Counting pairs by their shells: a lower bound on the ground-state energy of Hf⁵³⁺

In Hf⁵³⁺, 19 electrons move around a fixed nucleus of charge Z = 72. In atomic units their nonrelativistic Hamiltonian is H = Σ h_i + Σ 1/r_ij, with h = −½∇² − Z/r and the second sum over the 171 pairs. We bound the ground-state energy E in the continuum, by reducing H to a function of how many electrons are in each hydrogenic shell. Working is shown rounded, but the final bounds have been verified in exact and interval arithmetic. Bounds on E are rounded outwards, and the windows between them come from the printed numbers. Some other working uses unrounded values, so its last digits may not match, and a number printed as zero may only be small.

The shells K, L, M, N, O, … of h have n = 1, 2, 3, 4, 5, …, levels −2592/n², and room for 2n² electrons. An electron in the continuum has h ≥ 0, so it does no better than one in a high shell. Without any repulsion the lowest occupation is K²L⁸M⁹, with the energy −2592(2 + 8/4 + 9/9) = −12960. From above, the hydrogenic state 1s² 2s² 2p⁶ 3s² 3p⁶ 3d ²D adds a repulsion of 1411. Its orbitals do better with the separate charges 71.6 for 1s, 69.9 for 2s, 68.2 for 2p, 66.6 for 3s, 64.3 for 3p and 61.4 for 3d, made orthogonal in order of n, and give E ≤ −11609.

A constant repulsion for each type of pair
Name a pair's type A by its two shells, and let Π_A project on the antisymmetric pair states of that type. Let r_A be the largest eigenvalue of r₁₂ within A, and c_AB the norm of its block between A and B. If a state has parts a and b of those types, then with any positive weights y, 2|a||b| ≤ (y_B/y_A)|a|² + (y_A/y_B)|b|². So on any chosen set of types, the matrix of r₁₂ is at most Σ d_A Π_A, with d_A = r_A + Σ c_AB y_B/y_A summed over the other chosen types. Bazley's inequality says that 1/r₁₂ is at least the inverse of that matrix. So 1/r₁₂ ≥ Σ Π_A/d_A, and pairs of the other types keep no repulsion. Then E is at least the lowest energy of any occupation of the shells. Electrons beyond the shells of those types do best to fill the next shells in order, so we consider only occupations in which they do. Each type that we add raises the d of the others.

We quote r and c for Z = 1, rounded up, so that a pair's repulsion is Z/d. Roughly, r² is the sum of the two shells' mean square radii, and the root mean square radius of an s orbital is n√((5n² + 1)/2), or 1.73 for K, 6.48 for L, 14.4 for M and 25.5 for N. If only one occupation mattered, with p_A pairs of type A, the best y_A would be proportional to √p_A/d_A. For each try we optimize the weights against all occupations, to two digits and between 0.000001 and 1.

To choose which types to try at each step, we take the four lowest occupations, less any that lie above the lowest by more than 3% of the window between our two bounds. We rank the types that keep no repulsion in them by their total number of pairs divided by √(n⁴ + n′⁴), a rough measure of r for the shells n and n′. We try adding each of the top three, and the top two together, as far as there are that many. We stop when nothing is left to try, or when every try gains under 0.6% of the window (1.2% if it adds two types).

Start
Take the types within the shells up to L.
type | r | c to the types above | y
KK | 2.19 | – | 0.44
KL | 6.27 | 0.64 | 1
LL | 9.71 | 0.25, 0.88 | 0.9
The lowest occupation is K²L⁸M⁹, at −12960 + 72(1/4.16 + 16/7.34 + 28/10.81) = −12599. Next come K²L⁷M¹⁰ at −12306 and K²L⁶M¹¹ at −12005. In K²L⁸M⁹ the couplings cost most for KL, whose d is 6.27 + (0.64·0.44 + 0.88·0.9)/1 = 7.34.

Step 1
In K²L⁸M⁹, the pairs that keep no repulsion are 18 KM, 72 LM and 36 MM.

When both of a type's shells are full, each of its pair states is occupied exactly once, so the mean eigenvalue of r₁₂ can replace the largest. That follows from keeping the block of r₁₂ as a matrix and using the convexity of 1/x. The means are 5.55 for KL and 7.72 for LL.

Some couplings are forbidden by the Pauli principle. In K²L⁸M⁹, a pair of type KL can't become LL. A pair's set of types may depend on the other electrons' shells, since those commute with everything that acts on the pair. So we can leave out any type for which they leave no room, and its coupling with it. An outer type then pays nothing for its coupling to a full inner shell, so the weights should fall steeply outwards, until an occupation with an inner hole comes down level with the lowest.
try | r | lowest occupations, within 1 | gain
add KM | 13.62 | K²L⁸M⁹ | 49
add LM | 16.81 | K²L⁸M⁹ | 218
add MM | 23.32 | K²L⁸M⁹ | 87
add LM and MM | 16.81 and 23.32 | K²L⁸M⁹ | 275
use the means | – | K²L⁸M⁹ | 60
drop the forbidden couplings | – | K²L⁸M⁹ | 64
Going by the gain for each type added, we add LM. Of the chosen types, it couples most to LL (c = 2.49) and KL (c = 0.42). The weights become 0.42 for KK, 1 for KL, 0.71 for LL and 0.81 for LM. The lowest occupation is K²L⁸M⁹, at −12960 + 72(1/4.45 + 16/7.50 + 28/13.94 + 72/19.59) = −12381. Next come K²L⁸M⁸N at −12284 and K²L⁸M⁷N² at −12188.

Step 2
In K²L⁸M⁹, the pairs that keep no repulsion are 18 KM and 36 MM.
try | r | lowest occupations, within 1 | gain
add KM | 13.62 | K²L⁸M⁹ | 42
add MM | 23.32 | K²L⁸M⁹ | 57
add KM and MM | 13.62 and 23.32 | K²L⁸M⁹ | 97
use the means | – | K²L⁸M⁹ | 42
drop the forbidden couplings | – | K²L⁸M⁹ and K²L⁷M¹⁰ | 153
So we drop the forbidden couplings. The weights become 1 for KK, 0.05 for KL, 0.000079 for LL and 0.000001 for LM. The lowest occupation is K²L⁸M⁹, at −12960 + 72(1/2.19 + 16/6.27 + 28/9.74 + 72/16.81) = −12228. Next come K²L⁷M¹⁰ at −12228 and K²L⁸M⁸N at −12136.

Step 3
In K²L⁸M⁹, the pairs that keep no repulsion are 18 KM and 36 MM.
try | r | lowest occupations, within 1 | gain
add KM | 13.62 | K²L⁸M⁹ and K²L⁷M¹⁰ | 91
add MM | 23.32 | K²L⁸M⁹ and K²L⁷M¹⁰ | 106
add KM and MM | 13.62 and 23.32 | K²L⁷M¹⁰ and K²L⁸M⁹ | 194
use the means | – | K²L⁷M¹⁰ and K²L⁸M⁹ | 72
Going by the gain for each type added, we add MM. Of the chosen types, it couples most to LM (c = 2.76) and LL (c = 1.26). The weights become 1 for KK, 0.14 for KL, 0.00047 for LL, 0.00004 for LM and 0.000001 for MM. The lowest occupation is K²L⁸M⁹, at −12960 + 72(1/2.19 + 16/6.27 + 28/9.92 + 72/16.88 + 36/23.32) = −12122. Next come K²L⁷M¹⁰ at −12122 and K²L⁸M⁸N at −12055.

Step 4
In K²L⁸M⁹, the pairs that keep no repulsion are 18 KM.
try | r | lowest occupations, within 1 | gain
add KM | 13.62 | K²L⁷M¹⁰ and K²L⁸M⁹ | 88
use the means | – | K²L⁸M⁹ and K²L⁷M¹⁰ | 67
So we add KM. Of the chosen types, it couples most to KL (c = 1.82) and LM (c = 0.71). The weights become 1 for KK, 0.021 for KL, 0.000096 for LL, 0.0007 for KM, 0.000015 for LM and 0.000001 for MM. The lowest occupation is K²L⁷M¹⁰, at −12600 + 72(1/2.20 + 14/6.33 + 21/10.11 + 20/68.24 + 70/32.93 + 45/64.72) = −12034. Next come K²L⁸M⁹ at −12034 and K²L⁸M⁸N at −11978.

Step 5
try | r | lowest occupations, within 1 | gain
use the means | – | K²L⁸M⁹ and K²L⁷M¹⁰ | 61
So we use the means. The weights become 1 for KK, 0.011 for KL, 0.000034 for LL, 0.00096 for KM, 0.0000069 for LM and 0.000001 for MM. The lowest occupation is K²L⁸M⁹, at −12960 + 72(1/2.19 + 16/5.71 + 28/8.26 + 18/13.62 + 72/17.21 + 36/23.32) = −11974. Next come K²L⁷M¹⁰ at −11974 and K²L⁸M⁸N at −11917. In K²L⁸M⁹ the couplings cost most for LL, whose d is 7.72 + (2.49·0.0000069 + 1.26·0.000001)/0.000034 = 8.26.

The proof
These are the types that we have chosen.
type | r | c to the types above | y
KK | 2.19 | – | 1
KL | 6.27 | 0.64 | 0.011
LL | 9.71 | 0.25, 0.88 | 0.000034
KM | 13.62 | 0.27, 1.82, 0.41 | 0.00096
LM | 16.81 | 0.16, 0.42, 2.49, 0.71 | 0.0000069
MM | 23.32 | 0.05, 0.16, 1.26, 0.40, 2.76 | 0.000001
There are finitely many occupations to compare, and K²L⁸M⁹ is the lowest of them all. So −11974 ≤ E ≤ −11609, a window of 365.

Where the repulsion went
The hydrogenic state's repulsion is 1411. Replacing ⟨1/r₁₂⟩ by 1/⟨r₁₂⟩ in each of its pair states leaves 1135. Using one distance for each type leaves 1016. Paying for the couplings leaves 986.

A second case, with the same method and notation
In Hf⁴⁸⁺, 24 electrons move around a fixed nucleus of charge Z = 72. In atomic units their nonrelativistic Hamiltonian is H = Σ h_i + Σ 1/r_ij, with h = −½∇² − Z/r and the second sum over the 276 pairs. We bound the ground-state energy E in the continuum, by reducing H to a function of how many electrons are in each hydrogenic shell.

The shells K, L, M, N, O, … of h have n = 1, 2, 3, 4, 5, …, levels −2592/n², and room for 2n² electrons. Without any repulsion the lowest occupation is K²L⁸M¹⁴, with the energy −2592(2 + 8/4 + 14/9) = −14400. From above, the hydrogenic state 1s² 2s² 2p⁶ 3s² 3p⁶ 3d⁶ ⁵D adds a repulsion of 2085. Its orbitals do better with the separate charges 71.6 for 1s, 69.7 for 2s, 68 for 2p, 65.7 for 3s, 63.1 for 3p and 59.4 for 3d, made orthogonal in order of n, and give E ≤ −12437.

We quote r and c for Z = 1, rounded up, so that a pair's repulsion is Z/d. Roughly, r² is the sum of the two shells' mean square radii, and the root mean square radius of an s orbital is n√((5n² + 1)/2), or 1.73 for K, 6.48 for L, 14.4 for M and 25.5 for N.

Start
Take the types within the shells up to L.
type | r | c to the types above | y
KK | 2.19 | – | 0.44
KL | 6.27 | 0.64 | 1
LL | 9.71 | 0.25, 0.88 | 0.9
The lowest occupation is K²L⁸M¹⁴, at −14400 + 72(1/4.16 + 16/7.34 + 28/10.81) = −14039. Next come K²L⁷M¹⁵ at −13746 and K²L⁶M¹⁶ at −13445. In K²L⁸M¹⁴ the couplings cost most for KL, whose d is 6.27 + (0.64·0.44 + 0.88·0.9)/1 = 7.34.

Step 1
In K²L⁸M¹⁴, the pairs that keep no repulsion are 28 KM, 112 LM and 91 MM.

When both of a type's shells are full, each of its pair states is occupied exactly once, so the mean eigenvalue of r₁₂ can replace the largest. The means are 5.55 for KL and 7.72 for LL.

Some couplings are forbidden by the Pauli principle. In K²L⁸M¹⁴, a pair of type KL can't become LL.
try | r | lowest occupations, within 2 | gain
add KM | 13.62 | K²L⁸M¹⁴ | 90
add LM | 16.81 | K²L⁸M¹⁴ | 369
add MM | 23.32 | K²L⁸M¹⁴ | 242
add LM and MM | 16.81 and 23.32 | K²L⁸M¹⁴ | 544
use the means | – | K²L⁸M¹⁴ | 60
drop the forbidden couplings | – | K²L⁸M¹⁴ | 64
Going by the gain for each type added, we add LM. Of the chosen types, it couples most to LL (c = 2.49) and KL (c = 0.42). The weights become 0.39 for KK, 0.94 for KL, 0.62 for LL and 1 for LM. The lowest occupation is K²L⁸M¹⁴, at −14400 + 72(1/4.54 + 16/7.56 + 28/15.22 + 112/18.81) = −13671. Next come K²L⁸M¹³N at −13575 and K²L⁸M¹²N² at −13480.

Step 2
In K²L⁸M¹⁴, the pairs that keep no repulsion are 28 KM and 91 MM.
try | r | lowest occupations, within 2 | gain
add KM | 13.62 | K²L⁸M¹⁴ | 77
add MM | 23.32 | K²L⁸M¹⁴ | 175
add KM and MM | 13.62 and 23.32 | K²L⁸M¹⁴ | 249
use the means | – | K²L⁸M¹⁴ | 38
drop the forbidden couplings | – | K²L⁸M¹⁴ and K²L⁷M¹⁵ | 169
Going by the gain for each type added, we add MM. Of the chosen types, it couples most to LM (c = 2.76) and LL (c = 1.26). The weights become 0.42 for KK, 1 for KL, 0.6 for LL, 0.97 for LM and 0.62 for MM. The lowest occupation is K²L⁸M¹⁴, at −14400 + 72(1/4.51 + 16/7.57 + 28/16.68 + 112/20.62 + 91/29.15) = −13495. Next come K²L⁸M¹³N at −13429 and K²L⁸M¹²N² at −13361.

Step 3
In K²L⁸M¹⁴, the pairs that keep no repulsion are 28 KM.
try | r | lowest occupations, within 2 | gain
add KM | 13.62 | K²L⁸M¹⁴ | 73
use the means | – | K²L⁸M¹⁴ | 34
drop the forbidden couplings | – | K²L⁸M¹⁴ and K²L⁷M¹⁵ | 255
So we drop the forbidden couplings. The weights become 1 for KK, 0.09 for KL, 0.000026 for LL, 0.0000065 for LM and 0.000001 for MM. The lowest occupation is K²L⁸M¹⁴, at −14400 + 72(1/2.19 + 16/6.27 + 28/10.38 + 112/17.23 + 91/23.32) = −13240. Next come K²L⁷M¹⁵ at −13240 and K²L⁸M¹³N at −13188. In K²L⁸M¹⁴ the couplings cost most for LL, whose d is 9.71 + (2.49·0.0000065 + 1.26·0.000001)/0.000026 = 10.38.

Step 4
In K²L⁸M¹⁴, the pairs that keep no repulsion are 28 KM.
try | r | lowest occupations, within 2 | gain
add KM | 13.62 | K²L⁸M¹⁴ and K²L⁷M¹⁵ | 130
use the means | – | K²L⁸M¹⁴ and K²L⁷M¹⁵ | 55
So we add KM. Of the chosen types, it couples most to KL (c = 1.82) and LM (c = 0.71). The weights become 1 for KK, 0.0078 for KL, 0.000014 for LL, 0.0013 for KM, 0.0000052 for LM and 0.000001 for MM. The lowest occupation is K²L⁸M¹⁴, at −14400 + 72(1/2.19 + 16/6.57 + 28/10.72 + 28/13.62 + 112/17.34 + 91/23.32) = −13110. Next come K²L⁷M¹⁵ at −13110 and K²L⁸M¹³N at −13068.

Step 5
try | r | lowest occupations, within 2 | gain
use the means | – | K²L⁸M¹⁴ and K²L⁷M¹⁵ | 47
So we use the means. The weights become 1 for KK, 0.0057 for KL, 0.0000077 for LL, 0.0013 for KM, 0.0000033 for LM and 0.000001 for MM. The lowest occupation is K²L⁸M¹⁴, at −14400 + 72(1/2.19 + 16/5.97 + 28/8.95 + 28/13.62 + 112/17.65 + 91/23.32) = −13063. Next come K²L⁷M¹⁵ at −13063 and K²L⁸M¹³N at −13020. In K²L⁸M¹⁴ the couplings cost most for LL, whose d is 7.72 + (2.49·0.0000033 + 1.26·0.000001)/0.0000077 = 8.95.

The proof
These are the types that we have chosen.
type | r | c to the types above | y
KK | 2.19 | – | 1
KL | 6.27 | 0.64 | 0.0057
LL | 9.71 | 0.25, 0.88 | 0.0000077
KM | 13.62 | 0.27, 1.82, 0.41 | 0.0013
LM | 16.81 | 0.16, 0.42, 2.49, 0.71 | 0.0000033
MM | 23.32 | 0.05, 0.16, 1.26, 0.40, 2.76 | 0.000001
There are finitely many occupations to compare, and K²L⁸M¹⁴ is the lowest of them all. So −13063 ≤ E ≤ −12437, a window of 626.

Where the repulsion went
The hydrogenic state's repulsion is 2085. Replacing ⟨1/r₁₂⟩ by 1/⟨r₁₂⟩ in each of its pair states leaves 1693. Using one distance for each type leaves 1410. Paying for the couplings leaves 1337.

A third case, with the same method and notation
In Hf⁴¹⁺, 31 electrons move around a fixed nucleus of charge Z = 72. In atomic units their nonrelativistic Hamiltonian is H = Σ h_i + Σ 1/r_ij, with h = −½∇² − Z/r and the second sum over the 465 pairs. We bound the ground-state energy E in the continuum, by reducing H to a function of how many electrons are in each hydrogenic shell.

The shells K, L, M, N, O, … of h have n = 1, 2, 3, 4, 5, …, levels −2592/n², and room for 2n² electrons. Without any repulsion the lowest occupation is K²L⁸M¹⁸N³, with the energy −2592(2 + 8/4 + 18/9 + 3/16) = −16038. From above, the hydrogenic state 1s² 2s² 2p⁶ 3s² 3p⁶ 3d¹⁰ 4s² 4p ²P° adds a repulsion of 3037. Its orbitals do better with the separate charges 71.6 for 1s, 69.7 for 2s, 67.9 for 2p, 66.1 for 3s, 62.3 for 3p, 57.5 for 3d, 60.6 for 4s and 57.2 for 4p, made orthogonal in order of n, and give E ≤ −13228.

We quote r and c for Z = 1, rounded up, so that a pair's repulsion is Z/d. Roughly, r² is the sum of the two shells' mean square radii, and the root mean square radius of an s orbital is n√((5n² + 1)/2), or 1.73 for K, 6.48 for L, 14.4 for M, 25.5 for N and 39.7 for O.

Start
Take the types within the shells up to M.
type | r | c to the types above | y
KK | 2.19 | – | 0.36
KL | 6.27 | 0.64 | 0.75
LL | 9.71 | 0.25, 0.88 | 0.49
KM | 13.62 | 0.27, 1.82, 0.41 | 0.57
LM | 16.81 | 0.16, 0.42, 2.49, 0.71 | 0.99
MM | 23.32 | 0.05, 0.16, 1.26, 0.40, 2.76 | 0.76
The lowest occupation is K²L⁸M¹⁸N³, at −16038 + 72(1/4.84 + 16/9.25 + 28/18.70 + 36/18.30 + 144/20.95 + 153/28.21) = −14764. Next come K²L⁸M¹⁷N⁴ at −14716 and K²L⁸M¹⁶N⁵ at −14667. In K²L⁸M¹⁸N³ the couplings cost most for LM, whose d is 16.81 + (0.16·0.36 + 0.42·0.75 + 2.49·0.49 + 0.71·0.57 + 2.76·0.76)/0.99 = 20.95.

Step 1
In K²L⁸M¹⁸N³, the pairs that keep no repulsion are 6 KN, 24 LN, 54 MN and 3 NN.

When both of a type's shells are full, each of its pair states is occupied exactly once, so the mean eigenvalue of r₁₂ can replace the largest. The means are 5.55 for KL, 7.72 for LL, 11.62 for KM, 12.74 for LM and 16.51 for MM.

Some couplings are forbidden by the Pauli principle. In K²L⁸M¹⁸N³, a pair of type LM can't become MM.
try | r | lowest occupations, within 3 | gain
add KN | 24.07 | K²L⁸M¹⁸N³ | 1
add LN | 26.99 | K²L⁸M¹⁸N³ | 5
add MN | 33.43 | K²L⁸M¹⁸N³ | 31
add LN and MN | 26.99 and 33.43 | K²L⁸M¹⁸N³ | 34
use the means | – | K²L⁸M¹⁷N⁴ | 74
drop the forbidden couplings | – | K²L⁷M¹⁸N⁴ and K²L⁸M¹⁷N⁴ | 403
So we drop the forbidden couplings. The weights become 1 for KK, 0.0069 for KL, 0.0000088 for LL, 0.0014 for KM, 0.0000041 for LM and 0.000001 for MM. The lowest occupation is K²L⁷M¹⁸N⁴, at −15552 + 72(1/2.19 + 14/6.27 + 21/9.71 + 36/22.59 + 126/22.15 + 153/34.64) = −14360. Next come K²L⁸M¹⁷N⁴ at −14360 and K²L⁷M¹⁷N⁵ at −14336. In K²L⁷M¹⁸N⁴ the couplings cost most for MM, whose d is 23.32 + (2.76·0.0000041)/0.000001 = 34.64.

Step 2
In K²L⁷M¹⁸N⁴, the pairs that keep no repulsion are 8 KN, 28 LN, 72 MN and 6 NN.
try | r | lowest occupations, within 3 | gain
add KN | 24.07 | K²L⁸M¹⁷N⁴ and K²L⁷M¹⁸N⁴ | 5
add LN | 26.99 | K²L⁷M¹⁸N⁴ and K²L⁸M¹⁷N⁴ | 25
add MN | 33.43 | K²L⁸M¹⁷N⁴ and K²L⁷M¹⁸N⁴ | 67
add LN and MN | 26.99 and 33.43 | K²L⁸M¹⁷N⁴ and K²L⁷M¹⁸N⁴ | 90
use the means | – | K²L⁸M¹⁷N⁴ and K²L⁷M¹⁷N⁵ | 53
Going by the gain for each type added, we add MN. Of the chosen types, it couples most to MM (c = 5.37) and LM (c = 1.65). The weights become 1 for KK, 0.012 for KL, 0.000027 for LL, 0.0023 for KM, 0.000012 for LM, 0.0000028 for MM and 0.000001 for MN. The lowest occupation is K²L⁸M¹⁷N⁴, at −15912 + 72(1/2.19 + 16/6.62 + 28/10.85 + 34/13.62 + 136/17.59 + 136/25.24 + 68/48.47) = −14294. Next come K²L⁷M¹⁸N⁴ at −14294 and K²L⁷M¹⁷N⁵ at −14272.

Step 3
In K²L⁸M¹⁷N⁴, the pairs that keep no repulsion are 8 KN, 32 LN and 6 NN.
try | r | lowest occupations, within 3 | gain
add KN | 24.07 | K²L⁸M¹⁷N⁴ and K²L⁷M¹⁸N⁴ | 5
add LN | 26.99 | K²L⁸M¹⁷N⁴ and K²L⁷M¹⁸N⁴ | 24
add NN | 42.95 | K²L⁸M¹⁷N⁴ and K²L⁷M¹⁸N⁴ | 2
add KN and LN | 24.07 and 26.99 | K²L⁸M¹⁷N⁴ and K²L⁷M¹⁸N⁴ | 28
use the means | – | K²L⁸M¹⁷N⁴ and K²L⁷M¹⁷N⁵ | 53
So we use the means. The weights become 1 for KK, 0.0094 for KL, 0.000019 for LL, 0.0022 for KM, 0.0000082 for LM, 0.0000025 for MM and 0.000001 for MN. The lowest occupation is K²L⁸M¹⁷N⁴, at −15912 + 72(1/2.19 + 16/5.98 + 28/8.84 + 34/13.62 + 136/17.85 + 136/25.47 + 68/46.85) = −14241. Next come K²L⁷M¹⁷N⁵ at −14241 and K²L⁸M¹⁷N³O at −14209. In K²L⁸M¹⁷N⁴ the couplings cost most for MN, whose d is 33.43 + (5.37·0.0000025)/0.000001 = 46.85.

Step 4
In K²L⁸M¹⁷N⁴, the pairs that keep no repulsion are 8 KN, 32 LN and 6 NN.
try | r | lowest occupations, within 3 | gain
add KN | 24.07 | K²L⁸M¹⁷N⁴ and K²L⁷M¹⁷N⁵ | 5
add LN | 26.99 | K²L⁸M¹⁷N⁴ and K²L⁷M¹⁷N⁵ | 21
add NN | 42.95 | K²L⁷M¹⁷N⁵ and K²L⁸M¹⁷N⁴ | 1
add KN and LN | 24.07 and 26.99 | K²L⁸M¹⁷N⁴ and K²L⁷M¹⁷N⁵ | 26
Going by the gain for each type added, we add LN. Of the chosen types, it couples most to LM (c = 3.80) and MN (c = 2.25). The weights become 1 for KK, 0.009 for KL, 0.000018 for LL, 0.0021 for KM, 0.0000079 for LM, 0.0000026 for MM, 0.0000014 for LN and 0.000001 for MN. The lowest occupation is K²L⁸M¹⁷N⁴, at −15912 + 72(1/2.19 + 16/5.98 + 28/8.94 + 34/13.62 + 136/18.60 + 136/25.39 + 32/50.04 + 68/47.39) = −14220. Next come K²L⁷M¹⁷N⁵ at −14219 and K²L⁸M¹⁷N³O at −14199.

Step 5
In K²L⁸M¹⁷N⁴, the pairs that keep no repulsion are 8 KN and 6 NN.
try | r | lowest occupations, within 3 | gain
add KN | 24.07 | K²L⁸M¹⁷N⁴ and K²L⁷M¹⁷N⁵ | 4
add NN | 42.95 | K²L⁸M¹⁷N⁴ and K²L⁷M¹⁷N⁵ | 1
add MO | 46.49 | K²L⁸M¹⁷N⁴ and K²L⁷M¹⁷N⁵ | −1
add KN and NN | 24.07 and 42.95 | K²L⁸M¹⁷N⁴ and K²L⁷M¹⁷N⁵ | 6
A negative gain comes only from our limits on the weights, since a new type with y → 0 would cost nothing. The gain is small, so we stop.

The proof
These are the types that we have chosen.
type | r | c to the types above | y
KK | 2.19 | – | 1
KL | 6.27 | 0.64 | 0.009
LL | 9.71 | 0.25, 0.88 | 0.000018
KM | 13.62 | 0.27, 1.82, 0.41 | 0.0021
LM | 16.81 | 0.16, 0.42, 2.49, 0.71 | 0.0000079
MM | 23.32 | 0.05, 0.16, 1.26, 0.40, 2.76 | 0.0000026
LN | 26.99 | 0.10, 0.24, 1.05, 0.44, 3.80, 1.84 | 0.0000014
MN | 33.43 | 0.05, 0.12, 0.78, 0.21, 1.65, 5.37, 2.25 | 0.000001
There are finitely many occupations to compare, and K²L⁸M¹⁷N⁴ is the lowest of them all. So −14220 ≤ E ≤ −13228, a window of 992.

Where the repulsion went
The hydrogenic state's repulsion is 3037. Replacing ⟨1/r₁₂⟩ by 1/⟨r₁₂⟩ in each of its pair states leaves 2472. Using one distance for each type leaves 2409. Paying for the couplings, and leaving types out, leaves 2256. The occupation K²L⁸M¹⁷N⁴ then lies another 438 below K²L⁸M¹⁸N³.

A fourth case, with the same method and notation
In Hf³⁹⁺, 33 electrons move around a fixed nucleus of charge Z = 72. In atomic units their nonrelativistic Hamiltonian is H = Σ h_i + Σ 1/r_ij, with h = −½∇² − Z/r and the second sum over the 528 pairs. We bound the ground-state energy E in the continuum, by reducing H to a function of how many electrons are in each hydrogenic shell.

The shells K, L, M, N, O, … of h have n = 1, 2, 3, 4, 5, …, levels −2592/n², and room for 2n² electrons. Without any repulsion the lowest occupation is K²L⁸M¹⁸N⁵, with the energy −2592(2 + 8/4 + 18/9 + 5/16) = −16362. From above, the hydrogenic state 1s² 2s² 2p⁶ 3s² 3p⁶ 3d¹⁰ 4s² 4p³ ⁴S° adds a repulsion of 3258. Its orbitals do better with the separate charges 71.6 for 1s, 69.7 for 2s, 67.9 for 2p, 66.1 for 3s, 62.6 for 3p, 57.4 for 3d, 60.4 for 4s and 57 for 4p, made orthogonal in order of n, and give E ≤ −13361.

Start
Take the types that occur in K²L⁸M¹⁸N⁵.
type | r | c to the types above | y
KK | 2.19 | – | 0.37
KL | 6.27 | 0.64 | 0.78
LL | 9.71 | 0.25, 0.88 | 0.5
KM | 13.62 | 0.27, 1.82, 0.41 | 0.57
LM | 16.81 | 0.16, 0.42, 2.49, 0.71 | 0.99
MM | 23.32 | 0.05, 0.16, 1.26, 0.40, 2.76 | 0.72
KN | 24.07 | 0.17, 0.77, 0.20, 3.78, 0.36, 0.16 | 0.09
LN | 26.99 | 0.10, 0.24, 1.05, 0.44, 3.80, 1.84, 0.73 | 0.17
MN | 33.43 | 0.05, 0.12, 0.78, 0.21, 1.65, 5.37, 0.30, 2.25 | 0.32
NN | 42.95 | 0.02, 0.05, 0.26, 0.11, 0.64, 3.13, 0.25, 1.17, 5.63 | 0.015
The lowest occupation is K²L⁸M¹⁸N⁵, at −16362 + 72(1/4.95 + 16/9.34 + 28/19.38 + 36/19.23 + 144/22.10 + 153/31.41 + 10/64.22 + 40/67.52 + 90/54.10 + 10/386.24) = −14990. Next come K²L⁸M¹⁸N⁴O at −14967 and K²L⁸M¹⁸N³O² at −14944. In K²L⁸M¹⁸N⁵ the couplings cost most for LM, whose d is 16.81 + (0.16·0.37 + 0.42·0.78 + 2.49·0.5 + 0.71·0.57 + 2.76·0.72 + 0.36·0.09 + 3.80·0.17 + 1.65·0.32 + 0.64·0.015)/0.99 = 22.10.

Step 1
In K²L⁸M¹⁸N⁴O, the pairs that keep no repulsion are 2 KO, 8 LO, 18 MO and 4 NO.

When both of a type's shells are full, each of its pair states is occupied exactly once, so the mean eigenvalue of r₁₂ can replace the largest. The means are 5.55 for KL, 7.72 for LL, 11.62 for KM, 12.74 for LM and 16.51 for MM.

Some couplings are forbidden by the Pauli principle. In K²L⁸M¹⁸N⁵, a pair of type NN can't become MN.
try | r | lowest occupations, within 3 | gain
add LO | 40.34 | K²L⁸M¹⁸N⁵ | 0
add MO | 46.49 | K²L⁸M¹⁸N⁵ | 0
add NO | 56.08 | K²L⁸M¹⁸N⁵ | 0
add LO and MO | 40.34 and 46.49 | K²L⁸M¹⁸N⁵ | 0
use the means | – | K²L⁸M¹⁷N⁶ | 109
drop the forbidden couplings | – | K²L⁸M¹⁷N⁶ and K²L⁷M¹⁷N⁷ | 490
So we drop the forbidden couplings. The weights become 1 for KK, 0.027 for KL, 0.00012 for LL, 0.0045 for KM, 0.000052 for LM, 0.000013 for MM, 0.001 for KN, 0.000013 for LN, 0.0000062 for MN and 0.000001 for NN. The lowest occupation is K²L⁸M¹⁷N⁶, at −16236 + 72(1/2.19 + 16/6.60 + 28/10.95 + 34/14.46 + 136/18.66 + 136/26.12 + 12/41.08 + 48/43.35 + 102/45.60 + 15/77.86) = −14500. Next come K²L⁷M¹⁷N⁷ at −14500 and K²L⁷M¹⁸N⁶ at −14495. In K²L⁸M¹⁷N⁶ the couplings cost most for MN, whose d is 33.43 + (5.37·0.000013 + 5.63·0.000001)/0.0000062 = 45.60.

Step 2
In K²L⁸M¹⁷N⁵O, the pairs that keep no repulsion are 2 KO, 8 LO, 17 MO and 5 NO.
try | r | lowest occupations, within 3 | gain
add LO | 40.34 | K²L⁸M¹⁷N⁶ and K²L⁷M¹⁷N⁷ | −1
add MO | 46.49 | K²L⁸M¹⁷N⁶ and K²L⁷M¹⁷N⁷ | −1
add NO | 56.08 | K²L⁷M¹⁷N⁷ and K²L⁸M¹⁷N⁶ | −1
add LO and MO | 40.34 and 46.49 | K²L⁷M¹⁷N⁷ and K²L⁸M¹⁷N⁶ | −1
use the means | – | K²L⁸M¹⁷N⁶ and K²L⁷M¹⁷N⁷ | 47
A negative gain comes only from our limits on the weights, since a new type with y → 0 would cost nothing. So we use the means. The weights become 1 for KK, 0.019 for KL, 0.00008 for LL, 0.0044 for KM, 0.000035 for LM, 0.000012 for MM, 0.001 for KN, 0.000009 for LN, 0.000006 for MN and 0.000001 for NN. The lowest occupation is K²L⁸M¹⁷N⁶, at −16236 + 72(1/2.19 + 16/6.01 + 28/8.99 + 34/14.48 + 136/19.03 + 136/26.27 + 12/40.70 + 48/43.40 + 102/45.11 + 15/76.73) = −14453. Next come K²L⁷M¹⁷N⁷ at −14453 and K²L⁸M¹⁷N⁵O at −14444. In K²L⁸M¹⁷N⁶ the couplings cost most for LM, whose d is 16.81 + (2.76·0.000012 + 3.80·0.000009 + 1.65·0.000006 + 0.64·0.000001)/0.000035 = 19.03.

Step 3
In K²L⁸M¹⁷N⁵O, the pairs that keep no repulsion are 2 KO, 8 LO, 17 MO and 5 NO.
try | r | lowest occupations, within 3 | gain
add LO | 40.34 | K²L⁸M¹⁷N⁶ and K²L⁷M¹⁷N⁷ | −1
add MO | 46.49 | K²L⁸M¹⁷N⁶ and K²L⁷M¹⁷N⁷ | −1
add NO | 56.08 | K²L⁸M¹⁷N⁶ and K²L⁷M¹⁷N⁷ | −1
add LO and MO | 40.34 and 46.49 | K²L⁸M¹⁷N⁶ and K²L⁷M¹⁷N⁷ | −1
Nothing here helps, so we stop.

The proof
These are the types that we have chosen.
type | r | c to the types above | y
KK | 2.19 | – | 1
KL | 6.27 | 0.64 | 0.019
LL | 9.71 | 0.25, 0.88 | 0.00008
KM | 13.62 | 0.27, 1.82, 0.41 | 0.0044
LM | 16.81 | 0.16, 0.42, 2.49, 0.71 | 0.000035
MM | 23.32 | 0.05, 0.16, 1.26, 0.40, 2.76 | 0.000012
KN | 24.07 | 0.17, 0.77, 0.20, 3.78, 0.36, 0.16 | 0.001
LN | 26.99 | 0.10, 0.24, 1.05, 0.44, 3.80, 1.84, 0.73 | 0.000009
MN | 33.43 | 0.05, 0.12, 0.78, 0.21, 1.65, 5.37, 0.30, 2.25 | 0.000006
NN | 42.95 | 0.02, 0.05, 0.26, 0.11, 0.64, 3.13, 0.25, 1.17, 5.63 | 0.000001
There are finitely many occupations to compare, and K²L⁸M¹⁷N⁶ is the lowest of them all. So −14454 ≤ E ≤ −13361, a window of 1093.

Where the repulsion went
The hydrogenic state's repulsion is 3258. Replacing ⟨1/r₁₂⟩ by 1/⟨r₁₂⟩ in each of its pair states leaves 2649. Using one distance for each type leaves 2553. Paying for the couplings leaves 2351. The occupation K²L⁸M¹⁷N⁶ then lies another 442 below K²L⁸M¹⁸N⁵.